# Bounds from the two-particle reduced Hamiltonian: 4 electrons in 4 orbitals of the molecule COB(N)Cl with its B–Cl bond stretched to 3.45 Å

The molecule CH₅BClNO (SMILES COB(N)Cl), with its B–Cl bond stretched from 1.76 to 3.45 Å. Its heavy atoms lie in the xy plane. Bond lengths in Å: B–N 1.40. We keep 4 electrons in 4 localized RHF/6-31G* orbitals, and freeze the other 44. Filled in the mean field: 1 = p(Cl), 2 = πz(B–N). Empty: 3 = p(B), 4 = πz*(B–N).

H = Σ h_pq E_pq + ½ Σ (pq|rs) (E_pq E_rs − δ_qr E_ps), where E_pq = a†_p↑ a_q↑ + a†_p↓ a_q↓. It is defined by these rounded integrals, in units of 5 millihartree, with h_pq = h_qp and (pq|rs) = (qp|rs) = (rs|pq). Any others are zero.
h11 = −211, h22 = −280, h33 = −184, h44 = −174, h13 = 5, h24 = 16
(11|11) = 86, (11|22) = 30, (11|33) = 49, (11|44) = 36, (22|22) = 117, (22|33) = 60, (22|44) = 76, (33|33) = 92, (33|44) = 80, (44|44) = 90
(13|13) = 12, (14|14) = 1, (23|23) = 1, (24|24) = 15, (34|34) = 5
(11|13) = 14, (11|24) = 3, (22|13) = −9, (22|24) = −21, (33|13) = −15, (33|24) = 9, (44|13) = −14, (44|24) = 5
(12|34) = −1, (13|24) = −2, (14|34) = −2, (23|34) = 1

Proved bounds are rounded outwards, and the gaps between them come from the printed numbers. Means, estimates and other approximate numbers below are rounded one at a time, so a list of them can miss its exact total in the last digit, and one that shows as zero may just be small. The bounds and gains that are used to compare choices come from unrounded coefficients, so a proof with rounded ones can differ from them. Choices that are combined are tuned again together, so their gains do not simply add.

The aim is to bound the lowest energy E of 4 electrons from below, with a proof that diagonalizes only a two-particle matrix.

## A trial state

H is small enough to diagonalize numerically, so we use the ground state and its energy to choose a short trial state, allowing up to nine configurations and 36 determinants in all. For an upper bound, mix these configurations, where |↑2↓0⟩ means a†_1↑ a†_2↑ a†_2↓ a†_3↓ acting on the vacuum, and so on:
φ1 = |2200⟩
φ2 = |2002⟩
φ3 = |0220⟩
φ4 = |↑2↓0⟩ − |↓2↑0⟩
The determinant |2200⟩ has the energy −2·211 − 2·280 + 86 + 117 + 4·30 = −659. By the Slater–Condon rules, the lower triangle of ⟨φi|H + 659|φj⟩ is
φ1: 0
φ2: 15, 207
φ3: 12, 0, 178
φ4: 2, 0, −56, 122
Take ψ = 50 φ1 − 4 φ2 − 4 φ3 − 3 φ4. Then ⟨ψ|H + 659|ψ⟩ = −5486 and ⟨ψ|ψ⟩ = 2550, so E ≤ −659 − 5486/2550 ≤ −661.15.

## Putting every pair in the lowest pair state

Each of N particles belongs to N − 1 pairs, so H is the sum over all pairs of M/(N − 1), where M = h(1) + h(2) + (N − 1) v(1, 2) is Coleman's reduced Hamiltonian for two particles, and v is the repulsion. If M's lowest eigenvalue is m, then M − m is a sum of projectors on pair states, each of which contributes the square of an operator that removes a pair. There are N(N − 1)/2 pairs, so E ≥ N m/2.

Write s12 for the singlet pair state of orbitals 1 and 2, t12 for their triplets, and so on. The diagonal of M is 2 h_pp + (N − 1)(pp|pp) for s_pp, and h_pp + h_qq + (N − 1)((pp|qq) ± (pq|pq)) for s_pq and t_pq. All eigenvalues below include the off-diagonal elements too, and were bounded in exact arithmetic.

With N = 4 electrons, the diagonal is
s11 −164, s12 −401, s13 −212, s14 −274, s22 −209, s23 −281, s24 −181, s33 −92, s34 −103, s44 −78
t12 −401, t13 −284, t14 −280, t23 −287, t24 −271, t34 −133
Its lowest singlet and triplet eigenvalues are at least −409.15 and −409.75, so E ≥ −2·409.75 = −819.5.

The same can be done with the 4 holes. The completely filled state has the energy −57. Holes repel each other as electrons do, and their one-particle matrix is minus the Fock matrix of that state, h′_pq = −h_pq − Σ_r (2 (pq|rr) − (pr|rq)):
h′11 = −92, h′22 = −153, h′33 = −268, h′44 = −279, h′13 = 40, h′24 = −23

With N = 4 holes, the diagonal is
s11 74, s12 −155, s13 −177, s14 −260, s22 45, s23 −238, s24 −159, s33 −260, s34 −292, s44 −288
t12 −155, t13 −249, t14 −266, t23 −244, t24 −249, t34 −322
Its lowest singlet and triplet eigenvalues are at least −299.69 and −322.47, so E ≥ −57 − 2·322.47 = −701.94.

Holes do better, so go on with holes. The bound is still about 40.8 below the upper bound.

## Limits on how the pairs can be distributed

From now on let s12 and t12 also stand for the mean numbers of hole pairs in those states, and n1 for the mean number of holes in orbital 1. Counting pairs gives 3 n1 = 2 s11 + Σ_q (s1q + t1q), over q ≠ 1. The bound lets all 6 pairs sit in one state, which fermions can't do. None of these quantities can be negative:
- 3 − Σ s, summed over all singlet states, which is half the excess of the total spin squared over its least value.
- 1 − n_p + s_pp, 2 − n_p − n_q + 2 s_pq and 6 − 3 n_p − 3 n_q + 2 t_pq, from squaring the operators that add a pair of holes (the D condition).
- n_p − 2 s_pp, n_p + s_pq − t_pq and 3 n_p − 3 s_pq − t_pq, from squaring the operators that flip a spin in p, or move a particle from p to q without or with a spin matrix (the G condition).
Subtracting any positive multiples of them from H only lowers it, and changes only the diagonal of M and a constant. Subtracting x s_pq or x t_pq lowers that element by 3x, and subtracting x n_p lowers each element by x for each of its particles in p.

Optimizing all 45 quantities together shows that they could raise the bound to about −673.20 (computed, not proved), and we look for a short proof that comes close to that. We add a few quantities at a time, and stop when the rest would close little of the gap to the upper bound.

## Round 1

The bound so far would be reached by about these numbers of pairs, after sharing out any under 0.1 among the rest:
t34 = 6
They imply n ≈ (0.00, 0.00, 2.00, 2.00), against (0.02, 0.01, 1.98, 1.99) in ψ. By itself a quantity can help only if it is negative for these numbers, and it can be used most heavily if it is nearly zero in ψ. Each table has a selection of the quantities not yet subtracted. Of those that are clearly negative, it has up to seven that are most negative compared with their effect on M, and any with Σ s. Of those that are clearly positive, it has the one that is smallest in ψ. The last column is what each quantity would add alone, with the best multiples (computed, not proved).

| quantity | for these numbers | in ψ | gain |
| --- | --- | --- | --- |
| 3 − Σ s | 3.00 | 0.00 | 0.0 |
| 1 − n3 + s33 | −1.00 | 0.01 | 18.7 |
| 1 − n4 + s44 | −1.00 | 0.01 | 12.0 |
| 2 − n3 − n4 + 2 s34 | −2.00 | 0.00 | 9.4 |
| n3 + s34 − t34 | −4.00 | 0.01 | 18.8 |
| n4 + s34 − t34 | −4.00 | 0.02 | 18.7 |

Optimizing these together, and leaving out those that add little, leads us to subtract
9.6(1 − n3 + s33) + 4.7(n3 + s34 − t34)

This leaves the constant 9.6 to pay, and the diagonal of M becomes
s11 74, s12 −155, s13 −172.1, s14 −260, s22 45, s23 −233.1, s24 −159, s33 −279, s34 −301.2, s44 −288
t12 −155, t13 −244.1, t14 −266, t23 −239.1, t24 −249, t34 −303
Its lowest singlet and triplet eigenvalues are at least −303.7 and −303.62, so E ≥ −57 − 2·303.7 − 9.6 = −674.

## Where the slack is

As we saw, all the quantities together give about −673.20. They only change the diagonal of M. The full D, Q and G conditions, whose squares also mix different orbitals, would give about −661.34 with the same limit on the spin (both computed, not proved).

The lower bound is at most 12.85 below the upper bound. Evaluating each nonnegative part in ψ shows where that slack lies.

| part | slack |
| --- | --- |
| 9.6(1 − n3 + s33) | 0.06 |
| 4.7(n3 + s34 − t34) | 0.06 |
| the pairs above the lowest eigenvalue of M | 12.73 |

## Result

So −674.00 ≤ E ≤ −661.15 is proved for this Hamiltonian. The window is 12.85 wide (about 64 millihartree). Diagonalizing in floating point gives E ≈ −661.33, which isn't part of the proof.

# The same method for 8 electrons in 6 orbitals of the guanidinium ion

The guanidinium ion (CH₆N₃⁺, SMILES NC(N)=[NH2+], with its heavy atoms numbered from the left). Bond lengths in Å: N1–C, C–N4 1.33; N1–H5, N1–H6 1.01. We keep 8 electrons in 6 localized RHF/6-31G* orbitals, and freeze the other 24. Filled in the mean field: 1 = σ(N1–H5), 2 = σ(N1–H6), 3 = π(N1–C), 4 = π(C–N4). Empty: 5 = σ*(N1–H5), 6 = σ*(N1–H6). Only the repulsion integrals that round to at least 20 millihartree in size are kept, and the mean field of the others is included in h.

H = Σ h_pq E_pq + ½ Σ (pq|rs) (E_pq E_rs − δ_qr E_ps), where E_pq = a†_p↑ a_q↑ + a†_p↓ a_q↓. It is defined by these rounded integrals, in units of 10 millihartree, with h_pq = h_qp and (pq|rs) = (qp|rs) = (rs|pq). Any others are zero.
h11 = −427, h22 = −421, h33 = −384, h44 = −263, h55 = −305, h66 = −300, h12 = −17, h15 = −51, h16 = −6, h25 = −6, h26 = −57, h34 = −6, h56 = −2
(11|11) = 78, (11|22) = 48, (11|33) = 54, (11|44) = 22, (11|55) = 69, (11|66) = 45, (22|22) = 78, (22|33) = 54, (22|44) = 20, (22|55) = 45, (22|66) = 69, (33|33) = 60, (33|44) = 25, (33|55) = 48, (33|66) = 48, (44|44) = 60, (44|55) = 21, (44|66) = 19, (55|55) = 68, (55|66) = 41, (66|66) = 68
(12|12) = 2, (13|13) = 4, (15|15) = 17, (16|16) = 2, (23|23) = 4, (25|25) = 2, (26|26) = 17, (35|35) = 2, (36|36) = 2, (56|56) = 2
(11|12) = 2, (11|15) = 6, (11|25) = 3, (11|26) = 12, (22|12) = 2, (22|15) = 12, (22|16) = 3, (22|26) = 6, (33|15) = 13, (33|26) = 13, (33|56) = −2, (44|26) = 3, (55|25) = 2, (55|26) = 11, (66|15) = 11, (66|16) = 2
(12|16) = 2, (12|25) = 2, (13|23) = 2, (13|35) = 2, (15|26) = 5, (16|56) = 2, (23|36) = 2, (25|56) = 2

The aim is to bound the lowest energy E of 8 electrons from below, with a proof that diagonalizes only a two-particle matrix.

## A trial state

H is small enough to diagonalize numerically, so we use the ground state and its energy to choose a short trial state, allowing up to nine configurations and 36 determinants in all. For an upper bound, mix these configurations, where |↑↑22↓↓⟩ means a†_1↑ a†_2↑ a†_3↑ a†_3↓ a†_4↑ a†_4↓ a†_5↓ a†_6↓ acting on the vacuum, and so on:
φ1 = |222200⟩
φ2 = |202202⟩
φ3 = |022220⟩
φ4 = |↑↑22↓↓⟩ − |↑↓22↓↑⟩ − |↓↑22↑↓⟩ + |↓↓22↑↑⟩
The determinant |222200⟩ has the energy −2·427 − 2·421 − 2·384 − 2·263 + 78 + 78 + 60 + 60 + 4·48 + 4·54 + 4·22 + 4·54 + 4·20 + 4·25 − 2·2 − 2·4 − 2·4 = −1842. By the Slater–Condon rules, the lower triangle of ⟨φi|H + 1842|φj⟩ is
φ1: 0
φ2: 17, 196
φ3: 17, 0, 198
φ4: −20, −20, −20, 888
Take ψ = 50 φ1 − 4 φ2 − 4 φ3 + φ4. Then ⟨ψ|H + 1842|ψ⟩ = −8088 and ⟨ψ|ψ⟩ = 2536, so E ≤ −1842 − 8088/2536 ≤ −1845.18.

## Putting every pair in the lowest pair state

All eigenvalues below include the off-diagonal elements too, and were bounded in exact arithmetic.

With N = 8 electrons, the diagonal is
s11 −308, s12 −498, s13 −405, s14 −536, s15 −130, s16 −398, s22 −296, s23 −399, s24 −544, s25 −397, s26 −119, s33 −348, s34 −472, s35 −339, s36 −334, s44 −106, s45 −421, s46 −430, s55 −134, s56 −304, s66 −124
t12 −526, t13 −461, t14 −536, t15 −368, t16 −426, t23 −455, t24 −544, t25 −425, t26 −357, t34 −472, t35 −367, t36 −362, t45 −421, t46 −430, t56 −332
Its lowest singlet and triplet eigenvalues are at least −574.16 and −574.35, so E ≥ −4·574.35 = −2297.4.

The same can be done with the 4 holes. The completely filled state has the energy −1384. Holes repel each other as electrons do, and their one-particle matrix is minus the Fock matrix of that state, h′_pq = −h_pq − Σ_r (2 (pq|rr) − (pr|rq)):
h′11 = −102, h′22 = −104, h′33 = −122, h′44 = −11, h′55 = −188, h′66 = −189, h′12 = 15, h′15 = −21, h′16 = −2, h′25 = −2, h′26 = −21, h′34 = 6, h′56 = 6

With N = 4 holes, the diagonal is
s11 30, s12 −56, s13 −50, s14 −47, s15 −32, s16 −150, s22 26, s23 −52, s24 −55, s25 −151, s26 −35, s33 −64, s34 −58, s35 −160, s36 −161, s44 158, s45 −136, s46 −143, s55 −172, s56 −248, s66 −174
t12 −68, t13 −74, t14 −47, t15 −134, t16 −162, t23 −76, t24 −55, t25 −163, t26 −137, t34 −58, t35 −172, t36 −173, t45 −136, t46 −143, t56 −260
Its lowest singlet and triplet eigenvalues are at least −255.51 and −261.72, so E ≥ −1384 − 2·261.72 = −1907.44.

Holes do better, so go on with holes. The bound is still about 62.3 below the upper bound.

## Limits on how the pairs can be distributed

From now on let s12 and t12 also stand for the mean numbers of hole pairs in those states, and n1 for the mean number of holes in orbital 1. Counting pairs gives 3 n1 = 2 s11 + Σ_q (s1q + t1q), over q ≠ 1. None of these quantities can be negative:
- 3 − Σ s, summed over all singlet states, which is half the excess of the total spin squared over its least value.
- 1 − n_p + s_pp, 2 − n_p − n_q + 2 s_pq and 6 − 3 n_p − 3 n_q + 2 t_pq, from squaring the operators that add a pair of holes (the D condition).
- n_p − 2 s_pp, n_p + s_pq − t_pq and 3 n_p − 3 s_pq − t_pq, from squaring the operators that flip a spin in p, or move a particle from p to q without or with a spin matrix (the G condition).
Subtracting x s_pq or x t_pq lowers that element by 3x, and subtracting x n_p lowers each element by x for each of its particles in p.

Optimizing all 103 quantities together shows that they could raise the bound to about −1863.49 (computed, not proved), and we look for a short proof that comes close to that.

## Round 1

The bound so far would be reached by about these numbers of pairs, after sharing out any under 0.1 among the rest:
t56 = 6
They imply n ≈ (0.00, 0.00, 0.00, 0.00, 2.00, 2.00), against (0.01, 0.01, 0.00, 0.00, 1.99, 1.99) in ψ. The last column is what each quantity would add alone, with the best multiples (computed, not proved).

| quantity | for these numbers | in ψ | gain |
| --- | --- | --- | --- |
| 3 − Σ s | 3.00 | 0.00 | 0.0 |
| 1 − n5 + s55 | −1.00 | 0.01 | 32.9 |
| 1 − n6 + s66 | −1.00 | 0.01 | 31.9 |
| 2 − n5 − n6 + 2 s56 | −2.00 | 0.00 | 2.1 |
| n5 + s56 − t56 | −4.00 | 0.01 | 4.2 |
| n6 + s56 − t56 | −4.00 | 0.01 | 4.2 |

Optimizing these together, and leaving out those that add little, leads us to subtract
0.9(3 − Σ s) + 24.6(1 − n5 + s55) + 22.4(1 − n6 + s66)

This leaves the constant 49.7 to pay, and the diagonal of M becomes
s11 32.7, s12 −53.3, s13 −47.3, s14 −44.3, s15 −4.7, s16 −124.9, s22 28.7, s23 −49.3, s24 −52.3, s25 −123.7, s26 −9.9, s33 −61.3, s34 −55.3, s35 −132.7, s36 −135.9, s44 160.7, s45 −108.7, s46 −117.9, s55 −193.9, s56 −198.3, s66 −193.7
t12 −68, t13 −74, t14 −47, t15 −109.4, t16 −139.6, t23 −76, t24 −55, t25 −138.4, t26 −114.6, t34 −58, t35 −147.4, t36 −150.6, t45 −111.4, t46 −120.6, t56 −213
Its lowest singlet and triplet eigenvalues are at least −215.17 and −215.17, so E ≥ −1384 − 2·215.17 − 49.7 = −1864.04.

## Where the slack is

As we saw, all the quantities together give about −1863.49. They only change the diagonal of M. The full D, Q and G conditions, whose squares also mix different orbitals, would give about −1845.45 with the same limit on the spin (both computed, not proved).

The lower bound is at most 18.86 below the upper bound.

| part | slack |
| --- | --- |
| 0.9(3 − Σ s) | 0.00 |
| 24.6(1 − n5 + s55) | 0.16 |
| 22.4(1 − n6 + s66) | 0.14 |
| the pairs above the lowest eigenvalue of M | 18.55 |
| rounding of the total and of the rows above | 0.01 |

## Result

So −1864.04 ≤ E ≤ −1845.18 is proved for this Hamiltonian. The window is 18.86 wide (about 189 millihartree). Diagonalizing in floating point gives E ≈ −1845.39, which isn't part of the proof.

# The same method for 4 electrons in 6 orbitals of Cr(NH₃)(CO)₃ with its Cr–N bond stretched to 4.00 Å

Cr(NH₃)(CO)₃, tetrahedral at the metal, with its Cr–N bond stretched from 2.10 to 4.00 Å. Bond lengths in Å: Cr–C6, Cr–C8, Cr–C10 1.89. We keep 4 electrons in 6 localized RHF/6-31G orbitals, and freeze the other 72. Filled in the mean field: 1 = d(Cr), 2 = d(Cr) + p(C6) + p(C8) + p(C10). Empty: 3 = sd(Cr), 4 = d′(Cr), 5 = d′′(Cr), 6 = sd(Cr) − sp(C8). Only the repulsion integrals that round to at least 20 millihartree in size are kept, and the mean field of the others is included in h.

H = Σ h_pq E_pq + ½ Σ (pq|rs) (E_pq E_rs − δ_qr E_ps), where E_pq = a†_p↑ a_q↑ + a†_p↓ a_q↓. It is defined by these rounded integrals, in units of 5 millihartree, with h_pq = h_qp and (pq|rs) = (qp|rs) = (rs|pq). Any others are zero.
h11 = −364, h22 = −261, h33 = −234, h44 = −352, h55 = −344, h66 = −238, h23 = 36, h26 = −45, h36 = 69, h56 = −1
(11|11) = 137, (11|22) = 69, (11|33) = 80, (11|44) = 136, (11|55) = 133, (11|66) = 94, (22|22) = 58, (22|33) = 55, (22|44) = 70, (22|55) = 70, (22|66) = 62, (33|33) = 64, (33|44) = 82, (33|55) = 82, (33|66) = 65, (44|44) = 151, (44|55) = 138, (44|66) = 97, (55|55) = 151, (55|66) = 97, (66|66) = 79
(14|14) = 4, (15|15) = 5, (23|23) = 6, (26|26) = 11, (36|36) = 10, (45|45) = 6
(11|23) = −15, (11|26) = 23, (11|36) = −27, (22|23) = −6, (22|36) = −8, (33|23) = −6, (33|26) = 11, (33|36) = −12, (44|23) = −15, (44|26) = 24, (44|36) = −28, (55|23) = −15, (55|26) = 24, (55|36) = −28, (66|23) = −10, (66|26) = 12, (66|36) = −17
(23|26) = −4, (23|36) = 6, (26|36) = −8

The aim is to bound the lowest energy E of 4 electrons from below, with a proof that diagonalizes only a two-particle matrix.

## A trial state

H is small enough to diagonalize numerically, so we use the ground state and its energy to choose a short trial state, allowing up to nine configurations and 36 determinants in all. For an upper bound, mix these configurations, where |220000⟩ means a†_1↑ a†_1↓ a†_2↑ a†_2↓ acting on the vacuum, and so on:
φ1 = |220000⟩
φ2 = |200002⟩
φ3 = |020020⟩
φ4 = |020200⟩
φ5 = |202000⟩
The determinant |220000⟩ has the energy −2·364 − 2·261 + 137 + 58 + 4·69 = −779. By the Slater–Condon rules, the lower triangle of ⟨φi|H + 779|φj⟩ is
φ1: 0
φ2: 11, 167
φ3: 5, 0, 58
φ4: 4, 0, 6, 42
φ5: 6, 10, 0, 0, 104
Take ψ = 20 φ1 − φ2 − 2 φ3 − 2 φ4 − φ5. Then ⟨ψ|H + 779|ψ⟩ = −661 and ⟨ψ|ψ⟩ = 410, so E ≤ −779 − 661/410 ≤ −780.61.

## Putting every pair in the lowest pair state

All eigenvalues below include the off-diagonal elements too, and were bounded in exact arithmetic.

With N = 4 electrons, the diagonal is
s11 −317, s12 −418, s13 −358, s14 −296, s15 −294, s16 −320, s22 −348, s23 −312, s24 −403, s25 −395, s26 −280, s33 −276, s34 −340, s35 −332, s36 −247, s44 −251, s45 −264, s46 −299, s55 −235, s56 −291, s66 −239
t12 −418, t13 −358, t14 −320, t15 −324, t16 −320, t23 −348, t24 −403, t25 −395, t26 −346, t34 −340, t35 −332, t36 −307, t45 −300, t46 −299, t56 −291
Its lowest singlet and triplet eigenvalues are at least −424.14 and −424.14, so E ≥ −2·424.14 = −848.28.

The same can be done with the 8 holes. The completely filled state has the energy 2290. Holes repel each other as electrons do, and their one-particle matrix is minus the Fock matrix of that state, h′_pq = −h_pq − Σ_r (2 (pq|rr) − (pr|rq)):
h′11 = −788, h′22 = −432, h′33 = −542, h′44 = −835, h′55 = −836, h′66 = −650, h′23 = 78, h′26 = −125, h′36 = 138, h′56 = 1

With N = 8 holes, the diagonal is
s11 −617, s12 −737, s13 −770, s14 −643, s15 −658, s16 −780, s22 −458, s23 −547, s24 −777, s25 −778, s26 −571, s33 −636, s34 −803, s35 −804, s36 −667, s44 −613, s45 −663, s46 −806, s55 −615, s56 −807, s66 −747
t12 −737, t13 −770, t14 −699, t15 −728, t16 −780, t23 −631, t24 −777, t25 −778, t26 −725, t34 −803, t35 −804, t36 −807, t45 −747, t46 −806, t56 −807
Its lowest singlet and triplet eigenvalues are at least −865.69 and −865.68, so E ≥ 2290 − 4·865.69 = −1172.76.

Electrons do better, so go on with electrons. The bound is still about 67.7 below the upper bound.

## Limits on how the pairs can be distributed

From now on let s12 and t12 also stand for the mean numbers of electron pairs in those states, and n1 for the mean number of electrons in orbital 1. Counting pairs gives 3 n1 = 2 s11 + Σ_q (s1q + t1q), over q ≠ 1. None of these quantities can be negative:
- 3 − Σ s, summed over all singlet states, which is half the excess of the total spin squared over its least value.
- 1 − n_p + s_pp, 2 − n_p − n_q + 2 s_pq and 6 − 3 n_p − 3 n_q + 2 t_pq, from squaring the operators that add a pair of electrons (the Q condition).
- n_p − 2 s_pp, n_p + s_pq − t_pq and 3 n_p − 3 s_pq − t_pq, from squaring the operators that flip a spin in p, or move a particle from p to q without or with a spin matrix (the G condition).
Subtracting x s_pq or x t_pq lowers that element by 3x, and subtracting x n_p lowers each element by x for each of its particles in p.

Optimizing all 103 quantities together shows that they could raise the bound to about −820.88 (computed, not proved), and we look for a short proof that comes close to that.

## Round 1

The bound so far would be reached by about these numbers of pairs, after sharing out any under 0.1 among the rest:
t12 = 5.72, t16 = 0.28
They imply n ≈ (2.00, 1.91, 0.00, 0.00, 0.00, 0.09), against (1.96, 1.99, 0.00, 0.02, 0.02, 0.00) in ψ. The last column is what each quantity would add alone, with the best multiples (computed, not proved).

| quantity | for these numbers | in ψ | gain |
| --- | --- | --- | --- |
| 3 − Σ s | 3.00 | 0.00 | 0.0 |
| 1 − n1 + s11 | −1.00 | 0.02 | 7.3 |
| 1 − n2 + s22 | −0.91 | 0.00 | 5.5 |
| 2 − n1 − n2 + 2 s12 | −1.91 | 0.00 | 0.0 |
| n1 + s12 − t12 | −3.72 | 0.01 | 0.0 |
| n2 + s12 − t12 | −3.81 | 0.04 | 0.0 |
| 2 − n1 − n6 + 2 s16 | −0.09 | 0.04 | 0.0 |
| n6 + s16 − t16 | −0.19 | 0.00 | 0.0 |

Optimizing these together, and leaving out those that add little, leads us to subtract
6.6(3 − Σ s) + 7.9(1 − n1 + s11) + 10.8(1 − n2 + s22) + 3.5(n1 + s12 − t12)

This leaves the constant 38.5 to pay, and the diagonal of M becomes
s11 −312.1, s12 −393.5, s13 −333.8, s14 −271.8, s15 −269.8, s16 −295.8, s22 −339, s23 −281.4, s24 −372.4, s25 −364.4, s26 −249.4, s33 −256.2, s34 −320.2, s35 −312.2, s36 −227.2, s44 −231.2, s45 −244.2, s46 −279.2, s55 −215.2, s56 −271.2, s66 −219.2
t12 −392.3, t13 −353.6, t14 −315.6, t15 −319.6, t16 −315.6, t23 −337.2, t24 −392.2, t25 −384.2, t26 −335.2, t34 −340, t35 −332, t36 −307, t45 −300, t46 −299, t56 −291
Its lowest singlet and triplet eigenvalues are at least −399.82 and −399.86, so E ≥ −2·399.86 − 38.5 = −838.22.

## Round 2

The bound so far would be reached by about these numbers of pairs, after sharing out any under 0.1 among the rest:
s12 = 0.95, s22 = 1.34, s23 = 0.22, s26 = 0.42, t12 = 2, t16 = 0.14, t24 = 0.93
They imply n ≈ (1.03, 2.40, 0.07, 0.31, 0.00, 0.19).

| quantity | for these numbers | in ψ | gain |
| --- | --- | --- | --- |
| n1 − 2 s11 | 1.03 | 0.00 | 0.0 |
| 3 n1 − 3 s12 − t12 | −1.76 | 0.03 | 11.3 |
| 6 − 3 n2 − 3 n3 + 2 t23 | −1.42 | 0.01 | 7.9 |
| 2 − n2 − n4 + 2 s24 | −0.71 | 0.01 | 2.9 |
| n4 + s24 − t24 | −0.62 | 0.00 | 2.0 |
| 6 − 3 n2 − 3 n5 + 2 t25 | −1.20 | 0.03 | 2.2 |
| 6 − 3 n2 − 3 n6 + 2 t26 | −1.76 | 0.01 | 11.7 |
| 3 n6 − 3 s26 − t26 | −0.70 | 0.01 | 0.9 |

Optimizing these together with the ones subtracted earlier, and leaving out those that add little, leads us to subtract, in all,
2.3(1 − n1 + s11) + 9.9(1 − n2 + s22) + 7.8(n1 + s12 − t12) + 7.8(3 n1 − 3 s12 − t12) + 3.7(6 − 3 n2 − 3 n3 + 2 t23) + 3.1(6 − 3 n2 − 3 n6 + 2 t26)

This leaves the constant 53 to pay, and the diagonal of M becomes
s11 −381.7, s12 −369.8, s13 −375.8, s14 −324.9, s15 −322.9, s16 −339.6, s22 −317.1, s23 −270.6, s24 −372.7, s25 −364.7, s26 −240.4, s33 −253.8, s34 −328.9, s35 −320.9, s36 −226.6, s44 −251, s45 −264, s46 −289.7, s55 −235, s56 −281.7, s66 −220.4
t12 −369.8, t13 −375.8, t14 −348.9, t15 −352.9, t16 −339.6, t23 −328.8, t24 −372.7, t25 −364.7, t26 −325, t34 −328.9, t35 −320.9, t36 −286.6, t45 −300, t46 −289.7, t56 −281.7
Its lowest singlet and triplet eigenvalues are at least −384.04 and −384.04, so E ≥ −2·384.04 − 53 = −821.08.

## Where the slack is

As we saw, all the quantities together give about −820.88. They only change the diagonal of M. The full D, Q and G conditions, whose squares also mix different orbitals, would give about −781.03 with the same limit on the spin (both computed, not proved).

The lower bound is at most 40.47 below the upper bound.

| part | slack |
| --- | --- |
| 2.3(1 − n1 + s11) | 0.04 |
| 9.9(1 − n2 + s22) | 0.05 |
| 7.8(n1 + s12 − t12) | 0.08 |
| 7.8(3 n1 − 3 s12 − t12) | 0.23 |
| 3.7(6 − 3 n2 − 3 n3 + 2 t23) | 0.05 |
| 3.1(6 − 3 n2 − 3 n6 + 2 t26) | 0.05 |
| the pairs above the lowest eigenvalue of M | 39.97 |

## Result

So −821.08 ≤ E ≤ −780.61 is proved for this Hamiltonian. The window is 40.47 wide (about 202 millihartree). Diagonalizing in floating point gives E ≈ −780.99, which isn't part of the proof.